Six quantum particles joined as a network of 6 bonds: bounds from springs

Six distinguishable particles of mass 1 move in the three-dimensional continuum at zero total momentum. They are bonded along 13, 23, 24, 25, 35, 46, and H = Σpᵢ²/2mᵢ + Σ_bonds v(r), with ħ = 1. Bound the ground-state energy E for v = √r and v = r.

Bounds are rounded outwards (lower ones down, upper ones up), and the constants in their formulas in the safe direction. Percentages come from the printed numbers.

If the kinetic energy is at least Σap², with each p conjugate to its bond, then E is at least the sum of the lowest levels e(a) of ap² + v. The naive split divides each particle's 1/2m equally among its bonds. Any springs kr²/2 on the bonds give a split that wastes nothing: if their ground state has ⟨r²⟩ = (3/2)D on a bond, then a = kD²/2 and p = Σₗ⟨rₗ·r⟩pₗ/⟨r²⟩ (optimized Hall–Post). In the tables D, a and e are rounded down in turn, and sums count each bond of a row. For k = 1 the normal modes' z = ω² solve z⁵ − 12z⁴ + 52z³ − 98z² + 76z − 18 = 0, and are 0.4131, 1.137, 2.359, 3.698, 4.393, so Σω = ΣD ≈ 7.264.
bonds | naive a | D | a
13 | 1/2 + 1/6 = 2/3 | 1.328622 | 0.882618
23 | 1/6 + 1/6 = 1/3 | 1.079436 | 0.582591
24 | 1/6 + 1/4 = 5/12 | 1.260249 | 0.794113
25 | 1/6 + 1/4 = 5/12 | 1.117940 | 0.624894
35 | 1/6 + 1/4 = 5/12 | 1.121653 | 0.629052
46 | 1/4 + 1/2 = 3/4 | 1.355990 | 0.919354

For v = √r, scaling gives e(a) ≥ 1.83339 a^(1/5). The best springs obey k ∝ 1/D^(3/4), solved by iteration (0.05 s) and rounded.
bond | naive e | e at k = 1 | tuned k | D | a | e
13 | 1.690 | 1.78817 | 0.8 | 1.47598 | 0.87140 | 1.78360
23 | 1.471 | 1.64561 | 1 | 1.09294 | 0.59725 | 1.65381
24 | 1.538 | 1.75077 | 0.85 | 1.36313 | 0.78970 | 1.74882
25 | 1.538 | 1.66884 | 0.97 | 1.13559 | 0.62543 | 1.66913
35 | 1.538 | 1.67106 | 0.97 | 1.13980 | 0.63008 | 1.67160
46 | 1.730 | 1.80281 | 0.77 | 1.54098 | 0.91422 | 1.80079
Summing over bonds gives E ≥ 9.505 (naive), 10.32726 (k = 1) and 10.32775 (tuned k). Parabolas α + 0.182 kr²/2 that touch v lie above it, so envelope theory gives Σα + (3/2)Σω ≤ 6.560 + 10.240 × √0.182, and E ≤ 10.929. A Gaussian with variances sD has ⟨H⟩ ≤ 2.5598/s + 7.8744 s^(1/4), so E ≤ 10.374 at s = 1.23. Write it as exp(−ρ²/4s). Any function of this hyperradius ρ sees at most −0.68262∇² + 4.0522 √ρ in 15 dimensions, the operator that reproduces those terms, so E ≤ 10.363. A sum of 50 Gaussians reaches 10.339 (14 s).
Thus 10.32775 ≤ E ≤ 10.339. Relative to the best upper bound, the three splits fall short by 8.1%, 0.11% and 0.11%, and the envelope misses by 5.7%. Tuning the springs closes 4% of the gap left at k = 1.

For v = r, scaling gives e(a) ≥ 2.3381 a^(1/3). The best springs obey k ∝ 1/√D, solved by iteration (0.05 s) and rounded.
bond | naive e | e at k = 1 | tuned k | D | a | e
13 | 2.042 | 2.242783 | 0.88 | 1.411245 | 0.876309 | 2.237426
23 | 1.621 | 1.952769 | 1 | 1.087728 | 0.591576 | 1.962757
24 | 1.746 | 2.165162 | 0.91 | 1.319002 | 0.791593 | 2.162869
25 | 1.746 | 1.998934 | 0.98 | 1.129341 | 0.624951 | 1.998995
35 | 1.746 | 2.003358 | 0.98 | 1.133332 | 0.629376 | 2.003702
46 | 2.124 | 2.273477 | 0.86 | 1.459889 | 0.916448 | 2.271079
Summing over bonds gives E ≥ 11.025 (naive), 12.636483 (k = 1) and 12.636828 (tuned k). Parabolas α + 0.722 kr²/2 that touch v lie above it, so envelope theory gives Σα + (3/2)Σω ≤ 4.460 + 10.505 × √0.722, and E ≤ 13.387. A Gaussian with variances sD has ⟨H⟩ ≤ 2.62607/s + 10.7155 √s, so E ≤ 12.6730 at s = 0.622. Functions of its hyperradius see at most −0.700286∇² + 2.81320 ρ in 15 dimensions, so E ≤ 12.6636. A sum of 50 Gaussians reaches 12.6448 (2.8 s).
Thus 12.636828 ≤ E ≤ 12.6448. Relative to the best upper bound, the three splits fall short by 13%, 0.066% and 0.063%, and the envelope misses by 5.9%. Tuning the springs closes 4% of the gap left at k = 1.